Two-sided bounds on the three lowest ¹Fᵉ levels of the two-electron ion with Z = 1.5

Two electrons move in continuous space around a fixed nucleus of charge 1.5. In atomic units,
H = p₁²/2 + p₂²/2 − 1.5/r₁ − 1.5/r₂ + 1/r₁₂.
The ¹Fᵉ sector has L = 3, even parity and symmetry in the positions of 1 and 2. It has no s orbitals, so its continuum starts at E∞ = −0.28125, the 2p energy of the one-electron ion. Enclose its lowest levels E₁ ≤ E₂ ≤ E₃, relative to the binding energies Bₖ = E∞ − Eₖ.

Bounds and the final ranges are rounded outwards (lower ends down, upper ends up). Gaps, shortfalls and percentages in the text come from the printed numbers, unless stated otherwise.

Dropping the repulsion. Removing the positive term 1/r₁₂ lowers every level and leaves the hydrogenic energies −1.125/n₁² − 1.125/n₂², of which those with both particles above 2p lie in the continuum. So E₁ ≥ −0.351563 (2p4f), E₂ ≥ −0.326250 (2p5f), E₃ ≥ −0.312500 (2p6f) and E₄ ≥ −0.304210 (2p7f). These products are symmetrized and coupled to L = 3. The radial functions begin 2p ∝ r exp(−0.75r), 4f ∝ r³ exp(−0.375r), 5f ∝ r³(1 − 0.075r) exp(−0.3r), 6f ∝ r³(1 − 0.125r + 0.00347r²) exp(−0.25r) and 7f ∝ r³(1 − (9/56)r + 0.00765r² − 1.09e-4r³) exp(−(3/14)r).

Bazley's projection. Part of the repulsion can be put back: summed over the lowest j of these states, Cauchy–Schwarz gives 1/r₁₂ ≥ Σ |m⟩(D⁻¹)ₘₙ⟨n| with Dₘₙ = ⟨m|r₁₂|n⟩. For 2p4f, 2p5f, 2p6f and 2p7f,
D ≈ [12.5, −3.43, −1.24, −0.693; −3.43, 21.3, −5.92, −2.21; −1.24, −5.92, 32.2, −8.68; −0.693, −2.21, −8.68, 45.2],
D⁻¹ ≈ [0.0853, 0.0161, 0.00718, 0.00347; 0.0161, 0.0534, 0.0118, 0.00512; 0.00718, 0.0118, 0.0355, 0.00751; 0.00347, 0.00512, 0.00751, 0.0239],
whose diagonal keeps 95%, 92%, 87% and 80% of their mean repulsions 0.0902, 0.0582, 0.0406 and 0.0300. Adding such a matrix, unrounded, to the j energies and diagonalizing gives the bounds below, for some of the j tried. States left out keep their energies, and are named in brackets where they set a bound.
j | up to | E₁ ≥ | E₂ ≥ | E₃ ≥ | E₄ ≥
1 | 2p4f | −0.326250 (2p5f) | −0.312500 (2p6f) | −0.304210 (2p7f) | −0.298829 (2p8f)
2 | 2p5f | −0.312500 (2p6f) | −0.304210 (2p7f) | −0.298829 (2p8f) | −0.295139 (2p9f)
3 | 2p6f | −0.304210 (2p7f) | −0.298829 (2p8f) | −0.295139 (2p9f) | −0.292500 (2p10f)
4 | 2p7f | −0.298829 (2p8f) | −0.295139 (2p9f) | −0.292500 (2p10f) | −0.290548 (2p11f)
5 | 2p8f | −0.295139 (2p9f) | −0.292500 (2p10f) | −0.290548 (2p11f) | −0.289328
11 | 2p14f | −0.289328 | −0.286385 | −0.286250 (2p15f) | −0.285645 (2p16f)
13 | 2p16f | −0.289328 | −0.286385 | −0.285143 (2p17f) | −0.284800
14 | 2p17f | −0.289328 | −0.286385 | −0.284800 | −0.284723 (2p18f)
15 | 2p18f | −0.289328 | −0.286385 | −0.284800 | −0.284367 (2p19f)
16 | 2p19f | −0.289328 | −0.286385 | −0.284800 | −0.284063 (2p20f)
17 | 2p20f | −0.289328 | −0.286385 | −0.284800 | −0.283850
22 | 2p25f | −0.289328 | −0.286385 | −0.284800 | −0.283850

Temple and Lehmann. Take the bound on E₄ as ρ = −0.28385. No level lies between E₃ and ρ, so (H − E₃)(H + 0.28385) ≥ 0. Any ψ with ⟨H⟩ < −0.28385 and variance σ² then gives E₃ ≥ ⟨H⟩ − σ²/(−0.28385 − ⟨H⟩). Temple's bound uses the third Rayleigh–Ritz function, and Lehmann's the function that maximizes the right-hand side, among
ψ = [Aw₂²P(Ω) + Aw₁w₂P(Ω − 2) + Aw₁²P(Ω − 4)] exp(−0.75r₁ − 0.064r₂) + [Aw₂²P(Ω − 2) + Aw₁w₂P(Ω − 3)] exp(−0.58r₁ − 0.58r₂) + (1 ↔ 2),
where wⱼ = xⱼ + iyⱼ, A = w₁z₂ − z₁w₂, and each P(n) is any polynomial of degree n in r₁, r₂, r₁₂ (absent for n < 0). For φ = Aw₂² exp(−0.75r₁ − 0.064r₂), with θᵢ the angle at particle i,
Hφ/φ ≈ −0.283298 − 1.244/r₂ + 1/r₁₂,
[H, r₁₂]φ/φ ≈ −6/r₁₂ + 0.75 cos θ₁ + 0.064 cos θ₂ + 2w₁/(w₂r₁₂),
so a factor 1 + 0.25r₁₂ cancels φ's pole at r₁₂ = 0. In ψ the exchange term adds a node there, which changes that factor to 1 + (1/6)r₁₂. The table gives the Ritz upper bound, that function's variance, the two lower bounds, and the gap from Lehmann to Ritz.
Ω | terms | Ritz | σ² | Temple | Lehmann | gap/B₃ | seconds
1 | 4 | −0.0989 | 0.00708 | – | – | – | 0.05
2 | 12 | −0.28439 | 6.66e-7 | −0.2857 | −0.28497 | 0.16 | 0.1
3 | 28 | −0.28463 | 1.19e-6 | −0.2862 | −0.28485 | 0.062 | 0.3
4 | 57 | −0.284738 | 1.16e-6 | −0.2861 | −0.284803 | 0.018 | 0.7
5 | 103 | −0.284766 | 5.12e-7 | −0.28533 | −0.284799 | 0.0094 | 2
6 | 171 | −0.284771 | 1.30e-7 | −0.28492 | −0.284793 | 0.0062 | 3
7 | 265 | −0.284772 | 2.62e-8 | −0.284801 | −0.284783 | 0.0031 | 8
Up to Ω = 1 the Ritz value exceeds −0.28385, so no lower bound is given. Interval arithmetic certifies −0.284783 ≤ E₃ ≤ −0.284772, and the upper bound gives the scale B₃ ≈ 0.003522.

A certificate of 10 terms:
ψ = (1 + 0.047r₂ + 0.0061r₁₂ − 0.0027r₂² + 0.00000015r₁r₂ − 0.0002r₂r₁₂ + 0.000024r₂³ − 0.00000063r₁r₂² + 0.0000014r₂²r₁₂ + 0.00000063r₁r₂r₁₂) Aw₂² exp(−0.75r₁ − 0.064r₂) + (1 ↔ 2)
has ⟨H⟩ ≈ −0.2842194 and σ² ≈ 2.34e-7. Subtracting 2.34e-7/0.0003694 gives E₃ ≥ −0.284853, which is 0.023 B₃ short of the upper bound. Refitting without each term in turn, with unrounded coefficients, multiplies the shortfall by 1.0, 1.0, 1.1, 1.3, 1.0, 1.2, 2.1, 1.0, 1.3, 1.0. With so few terms the bound is still weaker than Bazley's −0.284800.

Uncertified moments of three trial functions for E₃, where a cusp is the mean logarithmic slope of ψ/A at contact:
function | Ritz, Ω = 2 | Lehmann, Ω = 2 | Ritz, Ω = 7
⟨r₁⟩ = ⟨r₂⟩ | 67.89 | 67.38 | 48.88
⟨r₁₂⟩ | 132.5 | 131.5 | 94.52
⟨1/r₁₂⟩ | 0.008672 | 0.008129 | 0.01414
cusp in r₁ (Kato's value: −0.75) | −0.7500 | −0.7500 | −0.7500

Level 2. The lower bound on E₃, rounded down, now serves as ρ = −0.28479, with
ψ = [Aw₂²P(Ω) + Aw₁w₂P(Ω − 2) + Aw₁²P(Ω − 4)] exp(−0.75r₁ − 0.077r₂) + [Aw₂²P(Ω − 2) + Aw₁w₂P(Ω − 3)] exp(−0.58r₁ − 0.58r₂) + (1 ↔ 2). Its first term has Hφ/φ ≈ −0.28421 − 1.192/r₂ + 1/r₁₂.
Ω | terms | Ritz | σ² | Temple | Lehmann | gap/B₂ | seconds
1 | 4 | −0.28587 | 1.32e-6 | −0.2871 | −0.28674 | 0.17 | 0.05
2 | 12 | −0.28620 | 2.06e-6 | −0.2877 | −0.28641 | 0.041 | 0.1
3 | 28 | −0.286304 | 2.04e-6 | −0.2877 | −0.286371 | 0.013 | 0.3
4 | 57 | −0.286330 | 9.32e-7 | −0.28694 | −0.286362 | 0.0063 | 0.7
5 | 103 | −0.286334 | 2.51e-7 | −0.28650 | −0.286357 | 0.0045 | 2
6 | 171 | −0.286335 | 4.81e-8 | −0.286367 | −0.286348 | 0.0026 | 3
7 | 265 | −0.28633591 | 7.87e-9 | −0.2863411 | −0.2863392 | 6.5e-4 | 9
At Ω = 2, by the unrounded values, Lehmann gives up about 8.0e-4 in ⟨H⟩ to cut σ² from 2.06e-6 to 6.15e-7. So −0.2863392 ≤ E₂ ≤ −0.28633591, and the upper bound gives the scale B₂ ≈ 0.005086.

A certificate of 9 terms:
ψ = (r₂ + 0.15r₁₂ − 0.02r₂² − 0.013r₁r₂ − 0.0042r₂r₁₂ + 0.013r₁r₁₂ + 0.00024r₁r₂² − 0.00024r₁r₂r₁₂ + 0.000013r₂r₁₂²) Aw₂² exp(−0.75r₁ − 0.077r₂) + (1 ↔ 2)
has ⟨H⟩ ≈ −0.2854702 and σ² ≈ 6.23e-7. Subtracting 6.23e-7/0.0006802 gives E₂ ≥ −0.286387, which is 0.010 B₂ short of the upper bound. Refitted without each term in turn, the shortfall grows by factors of 18, 1.6, 24, 1.3, 1.6, 1.3, 1.4, 1.4, 1.4. With so few terms the bound is still weaker than Bazley's −0.286385.

Lehmann's bound on E₂ at Ω = 5, with other proved values of ρ, each rounded down, and its shortfall from the upper bound −0.28633591:
level that ρ bounds, and how | ρ | E₂ ≥ | shortfall/B₂
E₃, Bazley, j = 11 | −0.28625 | −0.2884 | 0.41
E₃, Bazley, j = 22 | −0.2848 | −0.286366 | 0.0059
E₃, as above | −0.28479 | −0.286357 | 0.0041
Taking E∞ for ρ, as if no level lay between, would return −0.2833, which exceeds the upper bound and is false.

Level 1. The lower bound on E₂, rounded down, now serves as ρ = −0.28634, with
ψ = [Aw₂²P(Ω) + Aw₁w₂P(Ω − 2) + Aw₁²P(Ω − 4)] exp(−0.75r₁ − 0.21r₂) + [Aw₂²P(Ω − 2) + Aw₁w₂P(Ω − 3)] exp(−0.58r₁ − 0.58r₂) + (1 ↔ 2). Its first term has Hφ/φ ≈ −0.3033 − 0.66/r₂ + 1/r₁₂.
Ω | terms | Ritz | σ² | Temple | Lehmann | gap/B₁ | seconds
0 | 1 | −0.2860 | 7.68e-5 | – | – | – | 0.03
1 | 4 | −0.2885 | 1.23e-5 | −0.2942 | −0.2927 | 0.53 | 0.05
2 | 12 | −0.28908 | 4.56e-6 | −0.2908 | −0.28946 | 0.048 | 0.1
3 | 28 | −0.289203 | 1.33e-6 | −0.28967 | −0.289250 | 0.0059 | 0.2
4 | 57 | −0.2892245 | 2.54e-7 | −0.289313 | −0.2892293 | 6.0e-4 | 0.7
5 | 103 | −0.28922722 | 3.27e-8 | −0.289239 | −0.28922768 | 5.8e-5 | 2
6 | 171 | −0.289227485 | 3.20e-9 | −0.2892286 | −0.289227523 | 4.8e-6 | 4
7 | 265 | −0.2892275057 | 2.65e-10 | −0.289227598 | −0.2892275097 | 5.0e-7 | 9
Up to Ω = 0 the Ritz value exceeds −0.28634, so no lower bound is given. At Ω = 2, by the unrounded values, Lehmann gives up about 1.0e-4 in ⟨H⟩ to cut σ² from 4.56e-6 to 1.26e-6. So −0.2892275097 ≤ E₁ ≤ −0.2892275057, and the upper bound gives the scale B₁ ≈ 0.007978.

A certificate of 8 terms:
ψ = (r₂ + 0.2r₁₂ − 0.043r₂² − 0.035r₁r₂ − 0.0025r₂r₁₂ + 0.034r₁r₁₂ + 0.0019r₂³) Aw₂² exp(−0.75r₁ − 0.21r₂) + (4.4) Aw₂² exp(−0.58r₁ − 0.58r₂) + (1 ↔ 2)
has ⟨H⟩ ≈ −0.2891695 and σ² ≈ 5.39e-7. Subtracting 5.39e-7/0.0028295 gives E₁ ≥ −0.28936, which is 0.017 B₁ short of the upper bound. Refitted without each term in turn, the shortfall grows by factors of 7.3, 2.0, 2.4, 4.0, 1.1, 3.9, 6.5, 1.3. With so few terms the bound is still weaker than Bazley's −0.289328.

Where the slack in E₁ is. By quadrature, each range of the larger distance holds these shares of the Ritz function's probability and variance:
max(r₁, r₂) | probability at Ω = 5 | σ² at Ω = 2 | σ² at Ω = 5
below 1 | < 0.1% | < 0.1% | < 0.1%
1 to 7 | < 0.1% | 34.8% | 15.5%
7 to 40 | 69.9% | 54.9% | 67.4%
40 to 90 | 30.1% | 10.3% | 15.5%
above 90 | < 0.1% | < 0.1% | 1.6%

Bazley's slack. At j = 22, with an eigenvector of about 0.671 2p5f − 0.613 2p6f − 0.314 2p4f + 0.27 2p7f + …, the bound E₁ ≥ −0.289328 falls short of the best upper bound by 0.013 B₁. By the unrounded bounds, adding the single state 3p4f recovers 1.6% of the shortfall, 3d4d 12% and 4p4f 0.11%. These gains needn't add, and these states together recover 14%.

What follows. Far out, the outer electron feels −0.5/r, so B = 0.125/ν² defines an effective quantum number ν. One unit of energy is about 27.211 eV, and the approximate values come from the lower ends. The last 3 columns show how far each lower bound falls short of the best upper one, divided by that level's scale.
k | Bₖ | ≈ Bₖ in eV | ν | no repulsion | Bazley | Lehmann
1 | 0.0079775057 to 0.0079775097 | 0.217 | 3.958 to 3.959 | 7.8 | 0.013 | 5.0e-7
2 | 0.00508591 to 0.00508920 | 0.138 | 4.955 to 4.958 | 7.8 | 0.0097 | 6.5e-4
3 | 0.003522 to 0.003533 | 0.0958 | 5.948 to 5.958 | 7.9 | 0.0080 | 0.0031